Moment hierarchy for the spin-1/2 Heisenberg model on a modulated dice lattice, J = (1, 0.8)

Spins 1/2 sit on an infinite dice lattice with a periodic pattern of couplings. Its 2D cell has three sites (A, B, C), and B(1,0) is B shifted by (1,0) cells. Each cell's six bonds form two symmetry classes:
class 1, J₁ = 1: A–B, A–B(1,0), A–B(0,1) (making a connected net)
class 2, J₂ = 0.8: A–C, A–C(−1,0), A–C(0,−1) (making a connected net)
H = Σ J Sᵢ·Sⱼ counts each bond once, with ħ = 1. Bound the ground-state energy per site, e.

Bounds and proved ranges are rounded outwards (lower ends down, upper ends up), and a tiny safety margin can shift even round values. Gaps and percentages come from the printed numbers.

Let c₁, c₂ be the means of ⟨S·S⟩ over each class. Then e = c₁ + 0.8 c₂. Squares give a first bound. Their four-spin terms cancel by S×S = iS, and an unbonded pair is given its extreme S·S.
Let S be A's spin, and L₁ the sum over B, B(1,0), B(0,1) and L₂ the sum over C, C(−1,0), C(0,−1). For U = −3.56 S − 0.5 L₁ − 0.39 L₂ + iS×(L₁ + 0.77 L₂) and V = 1.78 + S·(L₁ + 0.77 L₂),
  0 ≤ U†·U + V² = 12.6736 + 12.24 S·L₁ + 9.8069 S·L₂ + L₁² + 1.545 L₁·L₂ + 0.596775 L₂².
On average S·L₁ = 3c₁, S·L₂ = 3c₂, L₁² ≤ 3.75, L₁·L₂ ≤ 2.25 and L₂² ≤ 3.75, so 36.72 c₁ + 29.4207 c₂ ≥ −3542041/160000.
Multiplying by 0.02719 gives e ≥ −0.60193 + R, with the remainder R = 0.00159 c₁ + 0.00006 c₂ (rounded away from zero). Since c₁ ≥ −3/4 and c₂ ≥ −3/4, R ≥ −0.00124. So e ≥ −0.6032.

Any state bounds e from above. These repeat a unit along the given cell vectors, perhaps with commuting or disjoint gates on top, so that interval arithmetic can evaluate them on the infinite lattice.
optimized unit | repeated by | e ≤
three unentangled spins | (1,0) (0,1) | −0.45 + 10⁻⁶
three spins with 6 commuting gates exp(−iθSᶻSᶻ), one a bond, in local axes | (1,0) (0,1) | −0.5612
one 15-site cluster | (2,−3) (1,1) | −0.5390
one 15-site cluster joined by three 4-site and one 3-site gate | (2,−3) (1,1) | −0.5674

The matrix ⟨P†Q⟩ over any list of operators is positive semidefinite in every state. A ground state averaged over symmetries keeps its energy, so entries can be equated under translations and 6 point operations, and many vanish or coincide by spin symmetries and time reversal. Optimizing over the remaining entries, or moments, is a semidefinite program, whose dual certificate is verified in interval arithmetic. Lists are centred on A, B and C, with 1 included, and reach is the sum of an operator's sites' distances from the centre, in bonds. For example, with A, B, C as sites 0 to 2, the matrix's real part, summed over components, includes
P \ Q | S₀ | S₁ | S₂ | iS₀×S₁ | iS₀×S₂
S₀ | 3/4 | c₁ | c₂ | −c₁ | −c₂
S₁ | c₁ | 3/4 | ⟨S₁·S₂⟩ | c₁ | 0
S₂ | c₂ | ⟨S₁·S₂⟩ | 3/4 | 0 | c₂
iS₀×S₁ | −c₁ | c₁ | 0 | 3/8 − (1/2)c₁ | (1/2)⟨S₁·S₂⟩
iS₀×S₂ | −c₂ | 0 | c₂ | (1/2)⟨S₁·S₂⟩ | 3/8 − (1/2)c₂

rung | operators added (how many at each centre) | moments | e ≥ | relative gap to −0.5674 | uncertified c₁, c₂ | seconds
1 | Sᵢ to reach 1 (7+4+4) | 7 | −1.3501 | 138% | −0.75, −0.75 | <0.1
2 | Sᵢ to reach 4 (43+49+49) | 56 | −1.3501 | 138% | −0.75, −0.75 | <0.1
3 | Sᵢ·Sⱼ on bonds to reach 7 (72+72+72) | 189 | −0.8592 | 51% | −0.49, −0.47 | 0.2
4 | Sᵢ×Sⱼ on bonds to reach 5 (42+39+39) | 330 | −0.6207 | 9.4% | −0.35, −0.34 | 0.4
5 | rank-2 SᵢSⱼ on bonds to reach 5 (42+39+39) | 330 | −0.6207 | 9.4% | −0.35, −0.34 | 0.5
6 | products of spins two steps apart to reach 2 (63+45+45) | 880 | −0.5866 | 3.4% | −0.33, −0.32 | 1
7 | three-spin products to reach 3 (108+72+72) | 1303 | −0.5832 | 2.8% | −0.33, −0.31 | 3
8 | Sᵢ to reach 5 (73+64+64); Sᵢ·Sⱼ on bonds to reach 9 (114+111+111); Sᵢ×Sⱼ on bonds to reach 11 (162+162+162); rank-2 SᵢSⱼ on bonds to reach 9 (114+111+111); products of spins two steps apart to reach 4 (207+180+180); three-spin products to reach 4 (132+84+84) | 4459 | −0.5813 | 2.4% | −0.33, −0.31 | 55
Rank 2 is the symmetric traceless part of the tensor product, and pairs two steps apart get all three products. Three-spin products live on connected triples, as Sᵢ(Sⱼ·Sₖ) and Sᵢ·(Sⱼ×Sₖ). The levels of a six-arm star require 3c₁ + 3c₂ ≥ −2, but rungs 1, 2, 3, 4 and 5 have −4.50, −4.50, −2.88, −2.07 and −2.07. Rung 6 has −1.95.

Starting from rung 7's −0.5832, each group of operators is either dropped or extended by one shell, and the extensions' gains were used to choose rung 8:
operators | e ≥ if dropped | next reach (how many) | moments | e ≥ if extended
Sᵢ | −0.5867 | 5 (73+64+64) | 1589 | −0.5831
Sᵢ·Sⱼ on bonds | −0.5832 | 9 (114+111+111) | 1508 | −0.5832
Sᵢ×Sⱼ on bonds | −0.5924 | 7 (72+72+72) | 1631 | −0.5823
rank-2 SᵢSⱼ on bonds | −0.5832 | 7 (72+72+72) | 1631 | −0.5832
products of spins two steps apart | −0.5851 | 4 (207+180+180) | 2260 | −0.5823
three-spin products | −0.5866 | 4 (132+84+84) | 1606 | −0.5831
Dropping Sᵢ×Sⱼ on bonds costs most, 0.0092 or 58% of that rung's gap. Adding Sᵢ·Sⱼ on bonds gained 0.4909 at first, but none of that is lost by dropping them now.

Rung 8 raises the −0.6032 worked out above to −0.5813, with a separate certificate that isn't printed. So −0.5813 ≤ e ≤ −0.5674, which is 0.1174 to 0.1313 below the unentangled state's −0.45. Quantum Monte Carlo on 972 sites at temperature 1/40 gives an uncertified −0.5755 ± 0.0001, 42% of the way from the lower bound to the upper. Minimizing and maximizing a mean under rung 7 and e ≤ −0.5674 bounds it too.
symmetry-averaged mean | rung 8, uncertified | best trial state | proved range
c₁ | −0.331 | −0.327 | −0.361 to −0.289
c₂ | −0.313 | −0.300 | −0.348 to −0.259
S·S on A–A(1,0) (2 steps) | 0.192 | not run | 0.131 to 0.233
S·S on A–B(1,1) (3 steps) | −0.189 | not run | −0.278 to −0.084
S·S on A–C(1,−1) (3 steps) | −0.195 | not run | −0.283 to −0.085
S·S on A–A(1,1) (4 steps) | 0.160 | not run | ≥ 0.023
S·S on A–A(2,0) (4 steps) | 0.157 | not run | not run

At other values of J₂, rung 7 and a state with commuting gates, its repeating unit and angles chosen afresh for each row, give these bounds, beside the rung's uncertified means:
J₂ | e ≥ | e ≤ | relative gap | c₁ | c₂ | S·S on A–A(1,0)
0.2 | −0.4141 | −0.3918 | 5.7% | −0.37 | −0.22 | 0.20
0.4 | −0.4644 | −0.4446 | 4.5% | −0.35 | −0.27 | 0.20
0.6 | −0.5219 | −0.5015 | 4.1% | −0.34 | −0.30 | 0.20
1 | −0.6469 | −0.6228 | 3.9% | −0.32 | −0.32 | 0.20
1.2 | −0.7124 | −0.6856 | 3.9% | −0.32 | −0.33 | 0.20
1.6 | −0.8470 | −0.8142 | 4.0% | −0.30 | −0.34 | 0.20